Beyond T2 with three-electron density matrices: BeCl₂ with Cl1–Be–Cl2 at 135°, (8e, 8o)

The model geometry is linear, with these bond lengths in Å: each Be–Cl 1.81. From there the angle Cl1–Be–Cl2 is set to 135°. H is the Coulomb Hamiltonian of 8 electrons in the 8 natural orbitals of a ¹A₁ CASSCF/cc-pVDZ solution, with 15 inner orbitals (6 a₁, 2 a₂, 1 b₁, 6 b₂) kept full. This finite model is defined by its integrals in double precision, and its lower bounds say nothing about the continuum.

Orbitals (C2v labels; main atomic weights; outer means beyond the valence shells):
1 (a₁): in-plane π(Be–Cl); Cl 3p 95%
2 (b₁): π(Be–Cl); Cl 3p 96%
3 (b₂): σ(Be–Cl); Cl 3p 90%
4 (a₁): σ(Be–Cl); Cl 3p 82%, Be 2s 11%
5 (a₁), 6 (b₂), 7 (b₁), 8 (a₁): partly outer

The determinant Φ with occupations |22220000⟩ lies at −933.7888 hartree. E is H's lowest singlet eigenvalue, in millihartree (mEh) from there, and −E will be called the correlation energy. How much of the gap that the two-electron conditions leave do the four three-electron conditions close, and which of them matter?

Energy bounds are rounded outwards (lower ones down, upper ones up). The gaps and percentages that follow come from the printed numbers.

⟨H⟩ is linear in the one- and two-electron density matrices (the moments), so its minimum under conditions that every state obeys is a lower bound, here certified in interval arithmetic. The minimizing moments are called the optimum. With annihilators a, occupations n = a†a and their total N, ⟨B†B⟩ ≥ 0 for any linear combination B of monomials aa (D), a†a† (Q) or a†a (G). For aaa (T1) or a†aa (T2), the three-electron terms cancel in ⟨B†B + BB†⟩ ≥ 0. The moments are spin-invariant, and obey the sum rules ⟨X(N − 8)⟩ = ⟨XS_z⟩ = 0 for X = 1 or a†a.

Full CI (492 ¹A₁ functions) gives a state Ψ with the leading weights |22220000⟩ 0.976, |22111100⟩ 0.0051, |21211010⟩ 0.0020, |21120110⟩ 0.0020, |12211001⟩ 0.0020, |12120101⟩ 0.0019. Ψ proves E ≤ −40.3859 and is numerically exact, so a lower bound's gap to that is its own slack. With two-electron moments alone:
conditions | E ≥ | gap | gap over −E | seconds
DQG | −44.61 | 4.2241 | 10% | 0.2
DQG+T1 | −41.318 | 0.9321 | 2.3% | 0.4
DQG+T1+T2 | −40.4521 | 0.0662 | 0.16% | 2.3

T1 and T2 each ask only that a sum of two squares be positive. With three-electron moments as further unknowns, each square can be held positive alone: ⟨B†B⟩ ≥ 0 for B of type aaa (D3) and a†a†a† (Q3), which add up to T1, and a†aa (E3) and a†a†a (F3), which add up to T2. The sum rules, now also with X = a†a†aa, tie the 56 electron triples to the 28 pairs. The unknowns grow from 352 to 4,488, and the new conditions are matrices of these sizes, by spatial symmetry.
operators | a₁ | a₂ | b₁ | b₂
D3, Q3, spin 1/2 | 52 | 32 | 42 | 42
D3, Q3, spin 3/2 | 12 | 16 | 14 | 14
E3, F3, spin 1/2 | 160 | 96 | 128 | 128
E3, F3, spin 3/2 | 64 | 48 | 56 | 56

Each line below adds some of them to DQG+T1+T2. An eigenvalue is the least value of a condition's mean square over B with coefficients of norm 1, and the last column has those below −10⁻⁵ of the conditions left out, at the optimum found. That optimum is uncertified. Its three-electron moments do not enter ⟨H⟩ and need not be unique, so one violated inequality can sometimes be mended at no cost, even where the whole condition cannot.
added | E ≥ | gap over −E | share of the DQG+T1+T2 gap closed | seconds | eigenvalues
D3 and Q3 | −40.4521 | 0.16% | 0% | 74 | E3 −0.00047, F3 −0.00051
E3 | −40.3998 | 0.034% | 79% | 73 | Q3 −0.00005, F3 −0.00012
F3 | −40.4014 | 0.038% | 77% | 74 | D3 −0.00026, E3 −0.00041
E3 and F3 | −40.3893 | 0.0084% | 95% | 85 | –
all four | −40.3893 | 0.0084% | 95% | 87 | –

With D3 and Q3, the optimum violates F3, for example on orbitals 3, 4 [σ(Be–Cl)] and 5, 6 [partly outer]. Take B₁ = a†₄↑a†₆↑a₆↓ and B₂ = a†₃↑a†₆↑a₅↓.
rounded mean of | Ψ | optimum
B₁†B₁ = (1−n₄↑)(1−n₆↑)n₆↓ = n₆↓ − n₄↑n₆↓ − n₆↑n₆↓ + n₄↑n₆↑n₆↓ | 0.001429 | 0.001424
B₂†B₂ = (1−n₃↑)n₅↓(1−n₆↑) | 0.001346 | 0.001369
B₁†B₂ = −(1−n₆↑)a†₃↑a†₆↓a₅↓a₄↑ | 0.001370 | 0.001411
In the last column the cross term's size exceeds the Cauchy–Schwarz limit √(0.001424×0.001369) = 0.001396. For B = B₁ − B₂, ⟨B†B⟩ = 0.001424 + 0.001369 − 2×0.001411 = −0.000029, against 0.000035 in Ψ. T2 lets this pass, because the optimum's ⟨BB†⟩ is about 0.0021, which makes up for it. Imposing this 2×2 block alone gains next to nothing.

With E3, the optimum violates F3, for example on orbitals 1 [in-plane π(Be–Cl)], 2 [π(Be–Cl)], 4 [σ(Be–Cl)] and 5, 7, 8 [partly outer]. Take B₁ = a†₄↑a†₇↑a₈↓, B₂ = a†₁↑a†₇↑a₅↓, B₃ = a†₂↑a†₄↑a₁↓ and B₄ = a†₁↑a†₂↑a₄↓.
rounded mean of | Ψ | optimum
B₁†B₁ = (1−n₄↑)(1−n₇↑)n₈↓ = n₈↓ − n₄↑n₈↓ − n₇↑n₈↓ + n₄↑n₇↑n₈↓ | 0.001169 | 0.001172
B₂†B₂ = (1−n₁↑)n₅↓(1−n₇↑) | 0.000589 | 0.000592
B₃†B₃ = n₁↓(1−n₂↑)(1−n₄↑) | 0.000586 | 0.000584
B₄†B₄ = (1−n₁↑)(1−n₂↑)n₄↓ | 0.000285 | 0.000278
B₁†B₂ = −(1−n₇↑)a†₁↑a†₈↓a₅↓a₄↑ | −0.000699 | −0.000699
B₁†B₃ = −(1−n₄↑)a†₂↑a†₈↓a₇↑a₁↓ | −0.000546 | −0.000548
B₁†B₄ = a†₈↓a₇↑a₄↑a†₁↑a†₂↑a₄↓ = −a†₁↑a†₂↑a†₈↓a₇↑a₄↓a₄↑ | 0.000406 | 0.000405
B₂†B₃ = a†₅↓a₇↑a₁↑a†₂↑a†₄↑a₁↓ = −a†₂↑a†₄↑a†₅↓a₇↑a₁↓a₁↑ | 0.000187 | 0.000187
B₂†B₄ = (1−n₁↑)a†₂↑a†₅↓a₇↑a₄↓ | −0.000370 | −0.000370
B₃†B₄ = (1−n₂↑)a†₁↑a†₁↓a₄↓a₄↑ | 0.000006 | 0.000027
For B = 2B₁ − 2B₂ + 3B₃ − 6B₄, the last column gives ⟨B†B⟩ = 4×0.001172 + 4×0.000592 + 9×0.000584 + 36×0.000278 + 8×0.000699 − 12×0.000548 − 24×0.000405 − 12×0.000187 − 24×0.000370 − 36×0.000027 = −0.000480, against 0.000522 in Ψ. T2 lets this pass, because the optimum's ⟨BB†⟩ is about 0.18, which makes up for it. Imposing this 4×4 block alone gains next to nothing.

With F3, the optimum violates E3, for example on orbitals 1 [in-plane π(Be–Cl)], 3 [σ(Be–Cl)] and 5, 6, 8 [partly outer]. Take B₁ = a†₅↓a₃↑a₁↑, B₂ = a†₅↓a₈↑a₆↑ and B₃ = a†₈↓a₆↑a₅↑.
rounded mean of | Ψ | optimum
B₁†B₁ = n₁↑n₃↑(1−n₅↓) = n₁↑n₃↑ − n₁↑n₃↑n₅↓ | 0.98448 | 0.98446
B₂†B₂ = (1−n₅↓)n₆↑n₈↑ | 0.00056 | 0.00051
B₃†B₃ = n₅↑n₆↑(1−n₈↓) | 0.00007 | 0.00008
B₁†B₂ = (1−n₅↓)a†₁↑a†₃↑a₈↑a₆↑ | −0.02303 | −0.02305
B₁†B₃ = a†₁↑a†₃↑a₅↓a†₈↓a₆↑a₅↑ = a†₁↑a†₃↑a†₈↓a₆↑a₅↓a₅↑ | 0.00003 | 0.00001
B₂†B₃ = n₆↑a†₈↑a†₈↓a₅↓a₅↑ | 0.00001 | −0.00012
For B = B₁ + 33B₂ + 21B₃, the last column gives ⟨B†B⟩ = 0.98446 + 1089×0.00051 + 441×0.00008 − 66×0.02305 + 42×0.00001 − 1386×0.00012 = −0.11207, against 0.12033 in Ψ. T2 lets this pass, because the optimum's ⟨BB†⟩ is about 9.3, which makes up for it. Imposing this 3×3 block alone gains next to nothing.

The optima can be compared with Ψ. In this selection, n with no arrow counts both spins, and S is an orbital's spin.
rounded mean of | Ψ | all four | DQG+T1+T2 | DQG
n₁, n₂ | 1.992 | 1.992 | 1.992 | 1.990
n₃ | 1.984 | 1.984 | 1.984 | 1.983
n₄ | 1.983 | 1.983 | 1.983 | 1.983
n₅ | 0.015 | 0.015 | 0.015 | 0.017
n₆ | 0.014 | 0.014 | 0.014 | 0.016
n₇ | 0.009 | 0.009 | 0.010 | 0.011
n₈ | 0.009 | 0.009 | 0.009 | 0.011
a†₆↑a†₆↓a₃↓a₃↑ | −0.038 | −0.038 | −0.038 | −0.034
a†₅↑a†₅↓a₄↓a₄↑ | −0.038 | −0.038 | −0.038 | −0.026
a†₅↑a†₅↓a₃↓a₃↑ | −0.036 | −0.036 | −0.037 | −0.043
S₂·S₇ | −0.004 | −0.004 | −0.004 | −0.004

So −40.3893 ≤ E ≤ −40.3859. The three-electron conditions divide the gap by about 0.0662/0.0034 = 19, for 38 times the run time.